BHe⁶⁺ at a bond length of 1.5, lowest δ state: a lower bound from the local energy, built term by term

An electron moves around two fixed nuclei on the z axis: A, of charge 5, at z = −0.75, and B, of charge 2, at z = 0.75. The boron nucleus is A, not B. The electron's distances are a from A and b from B. E is the lowest level with angular momentum 2 about the z axis. In atomic units, without the constant Coulomb energy between A and B,
  H = −∇²/2 + V, with V = −5/a − 2/b.
A large variational calculation gives E ≈ −2.33231 (computed), and the continuum for this symmetry starts at 0. The task is to prove a lower bound without a basis set.

Use the prolate spheroidal coordinates λ = 2(a + b)/3 and μ = 2(a − b)/3, and let p = λ² − μ², so that λ ≥ 1, −1 ≤ μ ≤ 1 and V = 4μ/p − 28λ/(3p). The lowest state is unique and has no nodes beyond those that its symmetry forces, so it is χ times a function of λ and μ, where χ = (x + iy)². As ∇²χ = 0, ∇²(χf) = χΔf, where Δf = ∇²f + 2∇χ·∇f/χ. Then
  |∇λ|² = 16(λ² − 1)/(9p), |∇μ|² = 16(1 − μ²)/(9p), ∇λ·∇μ = 0, Δλ = 32λ/(3p), Δμ = −32μ/(3p).

The local energy of φ = χ exp(−S) is
  W = Hφ/φ = V + ΔS/2 − |∇S|²/2.
For any state ψ of this form, integration by parts gives ⟨ψ|H − W|ψ⟩ = ∫|∇ψ − ψ∇φ/φ|²/2 ≥ 0, so E ≥ inf W (Barta's inequality). Here S must be finite inside the region. It may have cusps, but no kink across a surface, which would add a delta function to W. W is concave in the coefficients of S, so optimizing them is a convex problem with one constraint for each configuration, and only a few constraints are active. Adding a multiple of f to S changes W at the rate Δf/2 − ∇S·∇f. It can raise the best bound by at most its coefficient times the sum of these rates, weighted by the active constraints' Lagrange multipliers. Limits are for ε → 0⁺. Where W diverges, the constraint is that its leading coefficient is not negative, and the rates are those of that coefficient. The rates use the printed coefficients. Multipliers and optimized values are only computed. The multipliers add up to 1, apart from those where W diverges, and negligible ones are left out. “Proved” means that W ≥ the bound, with its denominators cleared, was verified rigorously for all configurations by Bernstein subdivision. Proved bounds are rounded down, and the gaps and their percentages come from the bounds and E as printed.

Start with S = αλ + βμ, for which
  W = −8α²(λ² − 1)/(9p) − 8β²(1 − μ²)/(9p) + 4(4α − 7)λ/(3p) + 4(3 − 4β)μ/(3p).
With β = 0.75 and α = 1.75, E ≥ −2.73 is proved, which leaves a gap of 0.40 to the computed E.
At the optimum, the active constraints are:
  (1) λ = 6, μ = 1 (on the axis, 3.8 from B): W = −8α²/9 + 32α/35 − 16β/105 − 52/35, multiplier 1
  (2) λ = 1, μ = ε − 1 (at A): εW → 8α/3 + 8β/3 − 20/3, multiplier 0.44
  (3) λ = 1 + ε, μ = 1 (at B): εW → 8α/3 − 8β/3 − 8/3, multiplier 0.38
Constraint (1) lies on μ = 1, where
  W = −8α²/9 + 4(3 − 4β)/(3(λ² − 1)) + 4(4α − 7)λ/(3(λ² − 1)).

Each new term comes from a scan of simple ones, with constants sized from the variational wave function. Every candidate in turn is added, with all the coefficients roughly optimized, and one is picked by how much of the gap it closes, with a penalty for a long Δf. The other candidates shown are sampled afterwards, favouring those that gain, but leaving out any that beat it or nearly tie. Pairs of the candidates shown are tried too, though some may be skipped. A pair is kept only if it looks clearly better than those tried that include the term picked and have no tiny coefficient. The search also tries dropping a term that it added earlier, or changing any constant in it. These tries are reported only when they are adopted.

Round 1. About 40 candidates are tried for a term γf, including these:
  f = λμ, Δf = 0.
  f = ln(1.5 − μ), Δf = (96μ/(1.5 − μ) − 16(1 − μ²)/(1.5 − μ)²)/(9p).
  f = ln(4 − μ), Δf = (96μ/(4 − μ) − 16(1 − μ²)/(4 − μ)²)/(9p).
  f = μ⁴, Δf = 64(μ² − 3μ⁴)/(3p).
With all the coefficients optimized again:
  f | rates at (1), (2), (3) | weighted sum | best γ | bound
  λμ | −3.1, 0, 0 | −3.1 | no gain (meaning under about 1% of what is left to gain)
  ln(1.5 − μ) | 0.30, −1.1, 5.3 | 1.8 | 0.96 | −2.37
  ln(4 − μ) | 0.051, −0.53, 0.89 | 0.16 | 4.7 | −2.35
  μ⁴ | −0.61, −11, −11 | −9.6 | −0.15 | −2.42
Keep ln(4 − μ), so that S = αλ + βμ + γ ln(4 − μ).
With γ = 4.6, β = 1.955 and α = 1.55, E ≥ −2.355 is proved, which leaves a gap of 0.023.
At the optimum, the active constraints are:
  (1) λ = 2.36, μ = 0.12 (1.7 from B): multiplier 0.55
  (2) λ = 2.36, μ = −0.62 (1.3 from A): multiplier 0.45

Round 2. About 40 candidates are tried for a term δf, including these:
  f = ln(20 + λ²), Δf = (32(7λ² − 1)/(20 + λ²) + 64(λ² − λ⁴)/(20 + λ²)²)/(9p).
  f = μ³, Δf = 32(μ − 4μ³)/(3p).
  f = ln(λ² + μ²), Δf = 32(2 + 5λ² + 5μ²)/(9(λ² + μ²)²).
  f = ln(3 + λ − μ), Δf = (96(λ + μ)/(3 + λ − μ) + 16(μ² − λ²)/(3 + λ − μ)²)/(9p).
With all the coefficients optimized again:
  f | rates at (1), (2) | weighted sum | best δ | bound
  ln(20 + λ²) | 0.032, 0.034 | 0.033 | 0.61 | −2.3345
  μ³ | 0.098, 0.11 | 0.10 | no gain
  ln(λ² + μ²) | −0.22, −0.29 | −0.25 | −0.051 | −2.3414
  ln(3 + λ − μ) | 0.036, −0.098 | −0.024 | −0.45 | −2.3451
Keep ln(20 + λ²), so that S = αλ + βμ + γ ln(4 − μ) + δ ln(20 + λ²).
With δ = 0.6, γ = 4.6, β = 1.9536 and α = 1.4271, E ≥ −2.3346 is proved, which leaves a gap of 0.0023.
At the optimum, the active constraints are:
  (1) λ = 3.16, μ = 0.1 (2.3 from B): multiplier 0.6
  (2) λ = 1.79, μ = −0.63 (0.87 from A): multiplier 0.25
  (3) λ = 1.8, μ = 0.1 (1.3 from B): multiplier 0.15

Round 3. About 35 candidates are tried for a term ηf, including these:
  f = ln(1 + λ − μ), Δf = (96(λ + μ)/(1 + λ − μ) + 16(μ² − λ²)/(1 + λ − μ)²)/(9p).
  f = μ⁵, Δf = 160(2μ³ − 5μ⁵)/(9p).
  f = μ³.
  f = ln(1.5 − μ).
  f = 1/λ, Δf = −32(1/λ³ + 2/λ)/(9p).
With all the coefficients optimized again:
  f | rates at (1), (2), (3) | weighted sum | best η | bound
  ln(1 + λ − μ) | −0.20, 0.055, 0.50 | −0.031 | no gain
  μ⁵ | 0.0017, −0.30, 0.0052 | −0.073 | no gain
  μ³ | 0.047, 0.27, 0.15 | 0.12 | 0.0010 | −2.33442
  ln(1.5 − μ) | 0.091, −0.43, 0.28 | −0.011 | −0.050 | −2.33421
  1/λ | 0.13, −0.16, −0.13 | 0.019 | 0.029 | −2.33404
Keep 1/λ, so that S = αλ + βμ + γ ln(4 − μ) + δ ln(20 + λ²) + η/λ.
With η = 0.029, δ = 0.506, γ = 4.6, β = 1.9536 and α = 1.4488, E ≥ −2.33407 is proved, which leaves a gap of 0.0018.
At the optimum, the active constraints are:
  (1) λ = 2.9, μ = 0.1 (2.1 from B): multiplier 0.7407
  (2) λ = 1.64, μ = −0.63 (0.76 from A): multiplier 0.2
  (3) λ = 1.65, μ = 0.11 (1.2 from B): multiplier 0.05
  (4) λ = 3, μ = −0.6 (1.8 from A): multiplier 0.008
  (5) λ = 1, μ = 0 (between A and B, in the midplane): multiplier 0.0008
  (6) λ = 1, μ = −0.6 (between A and B, 0.30 from A): multiplier 0.0005
Constraint (5) lies on λ = 1, where
  W = 4(84α + 8δ − 84η − 147)/(63(1 − μ²)) + 4(3 − 4β)μ/(3(1 − μ²)) + 16γμ/(3(1 − μ²)(4 − μ)) − 8γ/(9(4 − μ)²) − 8(β − γ/(4 − μ))²/9.

Round 4. About 35 candidates are tried for a term ζf, including these:
  f = μ²/(0.2 + μ²), Δf = (32(1 − 7μ²)/(0.2 + μ²) + 32(11μ⁴ − 5μ²)/(0.2 + μ²)² + 128(μ⁴ − μ⁶)/(0.2 + μ²)³)/(9p).
  f = 1/λ², Δf = −32(1/λ⁴ + 1/λ²)/(3p).
  f = 1/(3 + μ), Δf = (96μ/(3 + μ)² + 32(1 − μ²)/(3 + μ)³)/(9p).
  f = ln(3 + λ²), Δf = (32(7λ² − 1)/(3 + λ²) + 64(λ² − λ⁴)/(3 + λ²)²)/(9p).
  f = μ⁴.
  f = μ², Δf = 32(1 − 7μ²)/(9p).
The rates are left out, because not all their weighted sums are reliable.
With all the coefficients optimized again:
  f | best ζ | bound
  μ²/(0.2 + μ²) | no gain
  1/λ² | no gain
  1/(3 + μ) | −0.031 | −2.33401
  ln(3 + λ²) | −0.057 | −2.33359
  μ⁴ | no gain
  μ² | −0.0092 | −2.33395
Keep ln(3 + λ²), so that S = αλ + βμ + γ ln(4 − μ) + δ ln(20 + λ²) + η/λ + ζ ln(3 + λ²).
With ζ = −0.06, η = 0.05, δ = 0.355, γ = 4.6, β = 1.9536 and α = 1.51444, E ≥ −2.33364 is proved, which leaves a gap of 0.0013.
At the optimum, the active constraints are:
  (1) λ = 1.92, μ = 0.1 (1.4 from B): multiplier 0.3145
  (2) λ = 3.3, μ = 0.1 (2.4 from B): multiplier 0.26
  (3) λ = 3.33, μ = −0.64 (2.0 from A): multiplier 0.23
  (4) λ = 1.93, μ = −0.63 (0.98 from A): multiplier 0.19
  (5) λ = 1, μ = −0.6 (between A and B, 0.30 from A): multiplier 0.005
  (6) λ = 1, μ = 0 (between A and B, in the midplane): multiplier 0.0005

Round 5. About 30 candidates are tried for a term κf, including these:
  f = ln(1 + λ + μ), Δf = (96(λ − μ)/(1 + λ + μ) + 16(μ² − λ²)/(1 + λ + μ)²)/(9p).
  f = μ⁴.
  f = ln(1.5 − μ).
  f = μ³.
  f = ln(0.05 + μ²), Δf = (32(1 − 7μ²)/(0.05 + μ²) + 64(μ⁴ − μ²)/(0.05 + μ²)²)/(9p).
Two more from the sample are left out, because their weighted sums of rates are unreliable.
With all the coefficients optimized again:
  f | rates at (1), (2), (3), (4), (5), (6) | weighted sum | best κ | bound
  ln(1 + λ + μ) | −0.00145, −0.290, −0.263, 0.516, 7.86, 1.73 | 0.0019 | no gain
  μ⁴ | 0.027, 0.0090, 0.0056, 0.067, 0.98, 0 | 0.030 | no gain
  ln(1.5 − μ) | 0.246, 0.0832, −0.116, −0.364, −1.78, 0.557 | −0.0055 | −0.050 | −2.33333
  μ³ | 0.13, 0.043, 0.088, 0.22, 0.37, 0 | 0.12 | 0.0011 | −2.33354
  ln(0.05 + μ²) | 3.6, 1.2, −0.79, −2.5, −13, 36 | 0.74 | no gain
Keep ln(1.5 − μ), so that S = αλ + βμ + γ ln(4 − μ) + δ ln(20 + λ²) + η/λ + ζ ln(3 + λ²) + κ ln(1.5 − μ).
With κ = −0.05, ζ = −0.06, η = 0.05, δ = 0.357, γ = 4.86, β = 1.9874 and α = 1.5139, E ≥ −2.33338 is proved, which leaves a gap of 0.0011.

In all, S = 1.5139λ + 1.9874μ + 4.86 ln(4 − μ) + 0.357 ln(20 + λ²) + 0.05/λ − 0.06 ln(3 + λ²) − 0.05 ln(1.5 − μ)
gives E ≥ −2.33338. The gap is 0.27% of the first one, and 0.046% of the binding energy. Optimized, all the terms give −2.33333, and leaving out one that was added earlier would give:
  without ln(4 − μ): −2.3469
  without ln(20 + λ²): −2.3364
  without 1/λ: −2.33421
  without ln(3 + λ²): −2.33378